The Hartree–Fock weight in 2-azetidinone, from energy moments

2-Azetidinone, C₃H₅NO, has the SMILES O=C1CCN1, whose order numbers its heavy atoms. The conformer taken has these (x, y, z) in Å and their images under x → −x: O1 (0, 0.09, −2.36), C2 (0, 0, −1.16), C3 (0, 0.98, 0.04), C4 (0, −0.29, 0.94), N5 (0, −1.08, −0.30), H on C3 (0.89, 1.61, 0.10), H on C4 (−0.90, −0.42, 1.56), H on N5 (0, −2.07, −0.47). Ĥ is the Coulomb Hamiltonian of 8 electrons (30 more are frozen) in 8 orbitals: 3a″² 14a′² 15a′² 4a″² of Hartree–Fock (RHF) in cc-pVDZ, and the span of their 4 most occupied MP2 natural virtuals. Its rounded integrals define a finite-basis problem, not the continuum one. Energies are in mEh, with totals counted from E(RHF) = −245.830 Eh. The Fock levels are 3a″ −527 (30% on O1), 14a′ −519, 15a′ −412 (64% on O1), 4a″ −393 (58% on N5), 5a″ 388 (58% on C2), 16a′ 574 (49% on C3), 17a′ 789 and 6a″ 947. Percentages are uncertified weights of orbitals on atoms and, below, of vectors in excitations i → a of the RHF determinant (only the largest are listed).

ψ is the lowest of 900 ¹A′ states (in Cs), with energy E₀. Bound w = |⟨Φ|ψ⟩|², for the RHF determinant Φ, from its Lanczos coefficients a_k (diagonal) and b_k, which encode its energy moments, and a sharp floor under the second level. Bounds are rounded outwards. Widths are taken from the printed bounds; other table entries, intermediate steps and diagnostics use unrounded values.

As exceptions, (V/D)², the share of the variance and the share of the slack come from the printed numbers.

The second ¹A′ level (85% 4a″ → 5a″), rounded down, is β = 466. A verified Cholesky factorization of Ĥ − β plus a rank-one term proves that only ψ lies below it (this step needs the whole matrix, and is not timed below). So w is Φ's whole weight below 466. These are the heaviest excitations in ψ, each with the norm V and mean energy D of its part of ĤΦ, and the first-order weight (V/D)² (all uncertified):
excitation | coupling V | energy D | (V/D)² | weight in ψ
4a″² → 5a″² | 94 | 1113 | 0.0071 | 0.0068
15a′ 4a″ → 5a″ 17a′ | 127 | 1540 | 0.0068 | 0.0049
14a′² → 16a′² | 105 | 1491 | 0.0050 | 0.0048
3a″ 4a″ → 5a″ 6a″ | 83 | 1790 | 0.0022 | 0.0026
15a′² → 17a′² | 105 | 1725 | 0.0037 | 0.0026

Their V² make up 60% of the variance, b₁² = 298.62². With a₁ = 0, Cantelli's inequality gives w ≥ 466²/(466² + 298.62²) ≈ 0.708. Next, a₂ = 1738.68, so the Ritz values are 869.34 ∓ √(869.34² + 298.62²) = −49.86 and 1788.54. As E₀ is below the first, averaging (Ĥ − 1788.54)² in Φ gives w ≤ (298.62² + 1788.54²)/1838.40² ≈ 0.973 (Gauss). For the other side, the pivots of the Lanczos matrix minus β start from d₁ = −466, with d₂ = 1738.68 − 466 + 298.62²/466 = 1464.0. Closing the chain with a* = β + b₂²/d₂ = 466 + 494.01²/1464.0 = 632.7 makes β an eigenvalue, with the levels −61.6, 466 and 1966.9 (Gauss–Radau) and the lowest eigenvector (1, −0.2061, 0.1467). No spectrum with these moments has less weight below β (Chebyshev–Markov–Stieltjes), so w ≥ 1/(1 + 0.2061² + 0.1467²) ≈ 0.939.

Repeating this for 8 steps (3 ms to find a_k and b_k), the lowest levels also enclose E₀ (Lehmann, Ritz). The last column uses the uncertified w = 0.96683:
k | a_k | b_k | d_k | a* | E₀ ≥ | E₀ ≤ | w ≥ | w ≤ | width/(1 − w)
1 | 0 | 299 | −466 | 275 | −191.4 | 0 | 0.708 | 1 | 8.8
2 | 1739 | 494 | 1464 | 633 | −61.6 | −49.8 | 0.939 | 0.973 | 1.0
3 | 2505 | 1024 | 1873 | 1026 | −54.4 | −52.5 | 0.9622 | 0.9689 | 0.20
4 | 2584 | 1170 | 1559 | 1345 | −53.54 | −53.11 | 0.9655 | 0.9676 | 0.063
5 | 3325 | 1497 | 1980 | 1598 | −53.35 | −53.23 | 0.96650 | 0.96715 | 0.020
6 | 3172 | 1538 | 1574 | 1969 | −53.312 | −53.273 | 0.96671 | 0.96697 | 0.0078
7 | 3827 | 1711 | 1858 | 2042 | −53.301 | −53.287 | 0.966793 | 0.966888 | 0.0029
8 | 3701 | 1620 | 1660 | 2047 | −53.2969 | −53.2926 | 0.966818 | 0.966855 | 0.0011

At k = 3, 69% of the slack is in the lower bound, whose spectrum puts 0.010 at 466. The true second level has 0.00042, and the heaviest excited levels have 0.0023 at 881 (22% 4a″² → 5a″²), 0.0045 at 1446 (65% 14a′² → 16a′²) and 0.0030 at 1757 (23% 15a′² → 17a′²), uncertified. Lowering β to 206 or 51 would leave w ≥ 0.948 or 0.872. Knowing E₀ = −53.30 would give Eckart's w ≥ 466/519.30 ≈ 0.897, and Gordon's w ≤ 1/(1 + (53.30/298.62)²) ≈ 0.970, and then [0.9628, 0.9675] at k = 2, [0.96617, 0.96699] at k = 3 and [0.96669, 0.96689] at k = 4.

Varying O1–C2 (moving its two sides rigidly), with new orbitals each time:
O1–C2 | b₁ | a₂ | b₂ | β | w ≥ (Cantelli) | w at k = 2 | w later | heaviest excitation
1.20 Å | 299 | 1739 | 494 | 466 | 0.708 | [0.939, 0.973] | [0.9655, 0.9676] at k = 4 | 0.68% 4a″² → 5a″²
1.40 Å | 421 | 2254 | 826 | 313 | 0.355 | [0.828, 0.969] | [0.9469, 0.9506] at k = 6 | 1.1% 4a″² → 5a″²
1.60 Å | 461 | 2277 | 916 | 179 | 0.131 | [0.652, 0.964] | [0.9183, 0.9223] at k = 8 | 1.5% 14a′ 4a″ → 5a″ 16a′
1.90 Å | 423 | 2309 | 962 | 82 | 0.036 | [0.432, 0.970] | [0.8932, 0.8969] at k = 11 | 1.4% 4a″ → 5a″

So w falls at each step from 1.20 Å to 1.90 Å.